A lower bound worked in full for cis-diazene (HNNH) with its H1–N1–N2–H2 dihedral at 30°, (4e, 4o)

The model geometry is planar C2v, with these bond lengths in Å: N1–N2 1.23; N1–H1, N2–H2 1.04. Angle: H1–N1–N2 113°. Dihedral: H1–N1–N2–H2 0°. From there the two halves turn rigidly about N1–N2, until the dihedral H1–N1–N2–H2 is 30°. H is the Coulomb Hamiltonian of 4 electrons in the 4 natural orbitals of a ¹A CASSCF/cc-pVDZ solution, with 6 inner orbitals (3 a, 3 b) kept full.

Orbitals (C2 labels; main atomic weights):
1 (a): σ(N1–N2); N 2p 89%
2 (b): π(N1–N2); N 2p 98%
3 (a): π*(N1–N2); N 2p 98%
4 (b): σ*(N1–N2); N 2p 65%, N 2s 32%

With E_pq = Σ_σ a†_pσ a_qσ, and leaving out the constant energy of the nuclei and inner orbitals, H = Σ h_pq E_pq + ½ Σ (pq|rs)(E_pq E_rs − δ_qr E_ps). The integrals below, rounded to whole millihartrees (mEh), define this finite model, whose lower bounds say nothing about the continuum. Those not related to them by permutation symmetry are zero.
h₁₁ = −2795, h₂₂ = −2171, h₃₃ = −1895, h₄₄ = −1600, h₁₃ = −10, h₂₄ = 40
(11|11) = 787, (22|22) = 540, (33|33) = 612, (44|44) = 827, (11|22) = 581, (11|33) = 597, (11|44) = 780, (22|33) = 562, (22|44) = 602, (33|44) = 642
(12|12) = 45, (13|13) = 19, (14|14) = 197, (23|23) = 184, (24|24) = 34, (34|34) = 47
(11|13) = 5, (11|24) = −16, (12|14) = −8, (12|23) = −9, (12|34) = 40, (13|22) = −1, (13|24) = 23, (13|33) = 1, (13|44) = 5, (14|23) = 148, (14|34) = 3, (22|24) = −14, (23|34) = −2, (24|33) = −12, (24|44) = −16

Enclose its lowest singlet energy E by a trial state and a certificate short enough to check.

Energy bounds are rounded outwards (lower ones down, upper ones up), and floors on eigenvalues and the certificate's constant are rounded down. Gaps come from the printed energies.

The determinant Φ with occupations |2200⟩ has E₀ = 2h₁₁ + 2h₂₂ + (11|11) + (22|22) + 4(11|22) − 2(12|12) = −6371. These orthogonal functions have its spin:
E₃₂²Φ/2, with coupling to Φ (23|23) = 184, lies −2h₂₂ + 2h₃₃ − (22|22) + (33|33) − 4(11|22) + 4(11|33) + 2(12|12) − 2(13|13) = 740 above it
E₃₂E₄₁Φ, with squared norm 4 and coupling to Φ −2(13|24) + 4(14|23) = 546
E₄₁²Φ/2, with coupling to Φ (14|14) = 197
E₃₁²E₄₂²Φ/4, with coupling to Φ 0
On Φ and these, H − E₀ has the lower triangle [0; 184, 740; 546, 512, 7930; 197, 0, 512, 2536; 0, 197, 546, 184, 3294]. The coefficients 1, −0.2, −0.05, −0.07, 0.02 give E ≤ −6371 − 81.9702/1.0553 ≤ −6448.67. Full CI, which is numerically exact, gives E ≤ −6451.378, so the correlation energy E₀ − E is 80.378 mEh.

On 4 electrons, H is a sum over pairs of K = (h + h′)/3 + v, where h and h′ act on the pair's two electrons and v is their repulsion. A singlet has on average 3 singlet and 3 triplet pairs. Each costs at least K's lowest eigenvalue for its spin (the D condition). The normalized pair 11 has 2×(−2795)/3 + 787 = −1076.3, and 12 has (−2795 − 2171)/3 + 581 ± 45. Here are K's blocks, as rounded lower triangles, each with a floor on its eigenvalues that was proved by exact elimination.
Singlet 11, 13, 22, 24, 33, 44: [−1076.3; 2.4, −947.3; 45.0, −12.7, −907.3; −11.3, 188.0, −0.9, −621.0; 19.0, −3.3, 184.0, −2.8, −651.3; 197.0, 4.2, 34.0, −3.8, 47.0, −239.7] ≥ −1128.8
Singlet 12, 14, 23, 34: [−1029.3; −10.7, −488.0; −13.3, 63.0, −609.3; 171.0, 4.7, −0.7, −476.0] ≥ −1078.5
Triplet 12, 14, 23, 34: [−1119.3; 5.3, −882.0; −4.7, 17.0, −977.3; −125.0, −1.3, −3.3, −570.0] ≥ −1146.8
Triplet 13, 24: [−985.3; −108.0, −689.0] ≥ −1020.6
So E ≥ −3×1128.8 − 3×1146.8 = −6826.8, a gap of 467% of the correlation energy.

Holes give the Q condition. The full shell has the Fock elements F₁₁ = −2795 + 787 + 2×581 − 45 + 2×597 − 19 + 2×780 − 197 = 1647, F₂₂ = −2171 + 540 + 2×581 − 45 + 2×562 − 184 + 2×602 − 34 = 1596, F₃₃ = −1895 + 612 + 2×597 − 19 + 2×562 − 184 + 2×642 − 47 = 2069, F₄₄ = −1600 + 827 + 2×780 − 197 + 2×602 − 34 + 2×642 − 47 = 2997, F₁₃ = 10 and F₂₄ = −36, and the energy tr(h + F) = −152. Its 4 holes have −F for h and the same repulsion, and form 3 singlet and 3 triplet pairs.
Singlet 11, 13, 22, 24, 33, 44: [−311.0; 2.4, −622.7; 45.0, −12.7, −524.0; −11.3, 188.0, −2.8, −895.0; 19.0, −3.3, 184.0, −2.8, −767.3; 197.0, 4.2, 34.0, −5.7, 47.0, −1171.0] ≥ −1218.1
Singlet 12, 14, 23, 34: [−455.0; −12.0, −571.0; −13.3, 63.0, −475.7; 171.0, 4.7, −2.0, −999.7] ≥ −1049.1
Triplet 12, 14, 23, 34: [−545.0; 4.0, −965.0; −4.7, 17.0, −843.7; −125.0, −1.3, −2.0, −1093.7] ≥ −1120.9
Triplet 13, 24: [−660.7; −108.0, −963.0] ≥ −997.7
So E ≥ −152 − 3×1218.1 − 3×1120.9 = −7169.0, a gap of 893%.

Subtracting squares first does better. Let γ_pq = ⟨E_pq⟩ and Γ_pq,rs = Σ_στ ⟨a†_pσ a†_qτ a_sτ a_rσ⟩ = Γ_qp,sr = Γ_rs,pq in a real state, so that ⟨H⟩ = Σ h_pq γ_pq + ½ Σ (pr|qs) Γ_pq,rs. ‖B‖² is ⟨B†B⟩ summed over any spin components, P†_pq = a†_p↑a†_q↓ + a†_q↑a†_p↓ (one term if p = q), and T†_pq creates a normalized triplet pair.
s₁ = ‖E₁₄ + 0.42E₂₃ + 0.19E₃₂ + 0.12E₄₁‖² = 0.0144γ₁₁ + 0.0361γ₂₂ + 0.1764γ₃₃ + γ₄₄ + 1.0144Γ₁₄,₄₁ + 0.2125Γ₂₃,₃₂ + 0.24Γ₁₁,₄₄ + 0.4808Γ₁₂,₄₃ + 0.8856Γ₁₃,₄₂ + 0.1596Γ₂₂,₃₃
s₂ = ‖T†₁₄‖² = 3 − 1.5γ₁₁ − 1.5γ₄₄ + 0.5Γ₁₄,₁₄ − 0.5Γ₁₄,₄₁
s₃ = ‖P†₁₁ + 0.26P†₂₂ + 0.1P†₄₄ + 0.07P†₃₃‖² = 1.0825 − γ₁₁ − 0.0676γ₂₂ − 0.0049γ₃₃ − 0.01γ₄₄ + 0.5Γ₁₁,₁₁ + 0.0338Γ₂₂,₂₂ + 0.00245Γ₃₃,₃₃ + 0.005Γ₄₄,₄₄ + 0.26Γ₁₁,₂₂ + 0.07Γ₁₁,₃₃ + 0.1Γ₁₁,₄₄ + 0.0182Γ₂₂,₃₃ + 0.026Γ₂₂,₄₄ + 0.007Γ₃₃,₄₄
s₄ = ‖E₁₂ + 0.45E₄₃ − 0.19E₂₃ − 0.06E₃₂‖² = 1.0036γ₂₂ + 0.2386γ₃₃ + Γ₁₂,₂₁ + 0.0397Γ₂₃,₃₂ + 0.2025Γ₃₄,₄₃ − 0.12Γ₁₂,₂₃ − 0.38Γ₁₃,₂₂ + 0.9Γ₁₃,₂₄ + 0.0228Γ₂₂,₃₃ − 0.171Γ₂₃,₃₄ − 0.054Γ₂₄,₃₃
s₅ = ‖P†₂₂ − 0.27P†₁₁ + 0.21P†₃₃ + 0.01P†₄₄‖² = 1.1171 − 0.0729γ₁₁ − γ₂₂ − 0.0441γ₃₃ − 0.0001γ₄₄ + 0.03645Γ₁₁,₁₁ + 0.5Γ₂₂,₂₂ + 0.02205Γ₃₃,₃₃ + 0.00005Γ₄₄,₄₄ − 0.27Γ₁₁,₂₂ − 0.0567Γ₁₁,₃₃ − 0.0027Γ₁₁,₄₄ + 0.21Γ₂₂,₃₃ + 0.01Γ₂₂,₄₄ + 0.0021Γ₃₃,₄₄
s₆ = ‖E₂₃ − 0.45E₁₄ + 0.16E₃₂ + 0.06E₄₁‖² = 0.0036γ₁₁ + 0.0256γ₂₂ + γ₃₃ + 0.2025γ₄₄ + 0.2061Γ₁₄,₄₁ + 1.0256Γ₂₃,₃₂ − 0.054Γ₁₁,₄₄ − 0.024Γ₁₂,₄₃ − 0.8808Γ₁₃,₄₂ + 0.32Γ₂₂,₃₃
s₇ = ‖P†₁₂ + 0.11P†₃₄ − 0.08P†₁₄ − 0.08P†₂₃‖² = 2.0498 − 1.0064γ₁₁ − 1.0064γ₂₂ − 0.0185γ₃₃ − 0.0185γ₄₄ + 0.1776γ₁₃ + 0.1776γ₂₄ + Γ₁₂,₁₂ + Γ₁₂,₂₁ + 0.0064Γ₁₄,₁₄ + 0.0064Γ₁₄,₄₁ + 0.0064Γ₂₃,₂₃ + 0.0064Γ₂₃,₃₂ + 0.0121Γ₃₄,₃₄ + 0.0121Γ₃₄,₄₃ − 0.16Γ₁₂,₁₄ − 0.16Γ₁₂,₂₃ − 0.16Γ₁₂,₃₂ + 0.22Γ₁₂,₃₄ − 0.16Γ₁₂,₄₁ + 0.22Γ₁₂,₄₃ + 0.0128Γ₁₄,₂₃ + 0.0128Γ₁₄,₃₂ − 0.0176Γ₁₄,₃₄ − 0.0176Γ₁₄,₄₃ − 0.0176Γ₂₃,₃₄ − 0.0176Γ₂₃,₄₃
s₈ = ‖E₁₃ + 0.6E₂₄‖² = γ₃₃ + 0.36γ₄₄ + Γ₁₃,₃₁ + 0.36Γ₂₄,₄₂ + 1.2Γ₁₄,₃₂

In ⟨H⟩ − 527.1s₁ − 184.2s₂ − 315s₃ − 43s₄ − 147s₅ − 149s₆ − 84s₇ − 104.3s₈, these coefficients change:
constant: −3×184.2 − 1.0825×315 − 1.1171×147 − 2.0498×84 ≥ −1229.99
γ₁₁: −2795 − 0.0144×527.1 + 1.5×184.2 + 315 + 0.0729×147 − 0.0036×149 + 1.0064×84 ≈ −2116.57
γ₂₂: −2171 − 0.0361×527.1 + 0.0676×315 − 1.0036×43 + 147 − 0.0256×149 + 1.0064×84 ≈ −1984.17
γ₃₃: −1895 − 0.1764×527.1 + 0.0049×315 − 0.2386×43 + 0.0441×147 − 149 + 0.0185×84 − 104.3 ≈ −2241.96
γ₄₄: −1600 − 527.1 + 1.5×184.2 + 0.01×315 + 0.0001×147 − 0.2025×149 + 0.0185×84 − 0.36×104.3 ≈ −1913.8
γ₁₃: −20 − 0.1776×84 ≈ −34.92
γ₂₄: 80 − 0.1776×84 ≈ 65.08
Γ₁₁,₁₁: 393.5 − 0.5×315 − 0.03645×147 ≈ 230.64
Γ₁₂,₁₂: 581 − 84 = 497
Γ₁₂,₂₁: 45 − 43 − 84 = −82
Γ₁₃,₃₁: 19 − 104.3 = −85.3
Γ₁₄,₁₄: 780 − 0.5×184.2 − 0.0064×84 ≈ 687.36
Γ₁₄,₄₁: 197 − 1.0144×527.1 + 0.5×184.2 − 0.2061×149 − 0.0064×84 ≈ −276.84
Γ₂₂,₂₂: 270 − 0.0338×315 − 0.5×147 ≈ 185.85
Γ₂₃,₂₃: 562 − 0.0064×84 ≈ 561.46
Γ₂₃,₃₂: 184 − 0.2125×527.1 − 0.0397×43 − 1.0256×149 − 0.0064×84 ≈ −83.07
Γ₂₄,₄₂: 34 − 0.36×104.3 ≈ −3.55
Γ₃₃,₃₃: 306 − 0.00245×315 − 0.02205×147 ≈ 301.99
Γ₃₄,₃₄: 642 − 0.0121×84 ≈ 640.98
Γ₃₄,₄₃: 47 − 0.2025×43 − 0.0121×84 ≈ 37.28
Γ₄₄,₄₄: 413.5 − 0.005×315 − 0.00005×147 ≈ 411.92
Γ₁₁,₂₂: 45 − 0.26×315 + 0.27×147 = 2.79
Γ₁₁,₃₃: 19 − 0.07×315 + 0.0567×147 ≈ 5.28
Γ₁₁,₄₄: 197 − 0.24×527.1 − 0.1×315 + 0.0027×147 + 0.054×149 ≈ 47.44
Γ₁₂,₁₄: −32 + 0.16×84 = −18.56
Γ₁₂,₂₃: −18 + 0.12×43 + 0.16×84 = 0.6
Γ₁₂,₃₂: −2 + 0.16×84 = 11.44
Γ₁₂,₃₄: 46 − 0.22×84 = 27.52
Γ₁₂,₄₁: −16 + 0.16×84 = −2.56
Γ₁₂,₄₃: 296 − 0.4808×527.1 + 0.024×149 − 0.22×84 ≈ 27.67
Γ₁₃,₂₂: −18 + 0.38×43 = −1.66
Γ₁₃,₂₄: 80 − 0.9×43 = 41.3
Γ₁₃,₄₂: 296 − 0.8856×527.1 + 0.8808×149 ≈ −39.56
Γ₁₄,₂₃: 80 − 0.0128×84 ≈ 78.92
Γ₁₄,₃₂: 46 − 0.0128×84 − 1.2×104.3 ≈ −80.24
Γ₁₄,₃₄: 10 + 0.0176×84 ≈ 11.48
Γ₁₄,₄₃: 6 + 0.0176×84 ≈ 7.48
Γ₂₂,₃₃: 184 − 0.1596×527.1 − 0.0182×315 − 0.0228×43 − 0.21×147 − 0.32×149 ≈ 14.61
Γ₂₂,₄₄: 34 − 0.026×315 − 0.01×147 = 24.34
Γ₂₃,₃₄: −4 + 0.171×43 + 0.0176×84 ≈ 4.83
Γ₂₃,₄₃: −24 + 0.0176×84 ≈ −22.52
Γ₂₄,₃₃: −4 + 0.054×43 ≈ −1.68
Γ₃₃,₄₄: 47 − 0.007×315 − 0.0021×147 ≈ 44.49
Sharing each, unrounded, among its equal moments gives new integrals, and a new K.
Singlet 11, 13, 22, 24, 33, 44: [−949.76; −1.16, −941.14; 2.79, −1.17, −951.07; −11.31, 0.87, −4.46, −700.87; 5.28, −6.82, 14.61, −1.19, −890.67; 47.44, 4.24, 24.34, −7.29, 44.49, −452.03] ≥ −954.99
Singlet 12, 14, 23, 34: [−951.91; 0.29, −932.93; 0.20, −0.66, −930.31; 27.59, 3.66, 2.00, −706.99] ≥ −954.99
Triplet 12, 14, 23, 34: [−787.91; 2.85, −379.26; 0.40, 79.58, −764.18; −0.07, −3.82, 2.83, −781.55] ≥ −787.94
Triplet 13, 24: [−770.54; 40.43, −693.77] ≥ −787.91
So E ≥ −1229.99 − 3×954.99 − 3×787.94 = −6458.78, a gap of 9.2%, and with the short trial state −6458.78 ≤ E ≤ −6448.67.

What each square buys, with the weights optimized afresh each time:
square | E ≥ with those up to it | E ≥ with all but it
s₁ | −6697 | −6640.9
s₂ | −6575.6 | −6561.5
s₃ | −6543.5 | −6561.5
s₄ | −6479.7 | −6463.9
s₅ | −6474.2 | −6479.4
s₆ | −6471.6 | −6473.1
s₇ | −6467.8 | −6470.8
s₈ | −6458.3 | −6467.8

A semidefinite program over all squares of aa, a†a† and a†a (DQG) certifies −6453.48 (a gap of 2.6%, in 0.06 s). Adding T1 and T2′, the sums of two squares of cubic operators whose three-electron terms cancel, gives −6451.417 (a gap of 0.049%, in 0.2 s).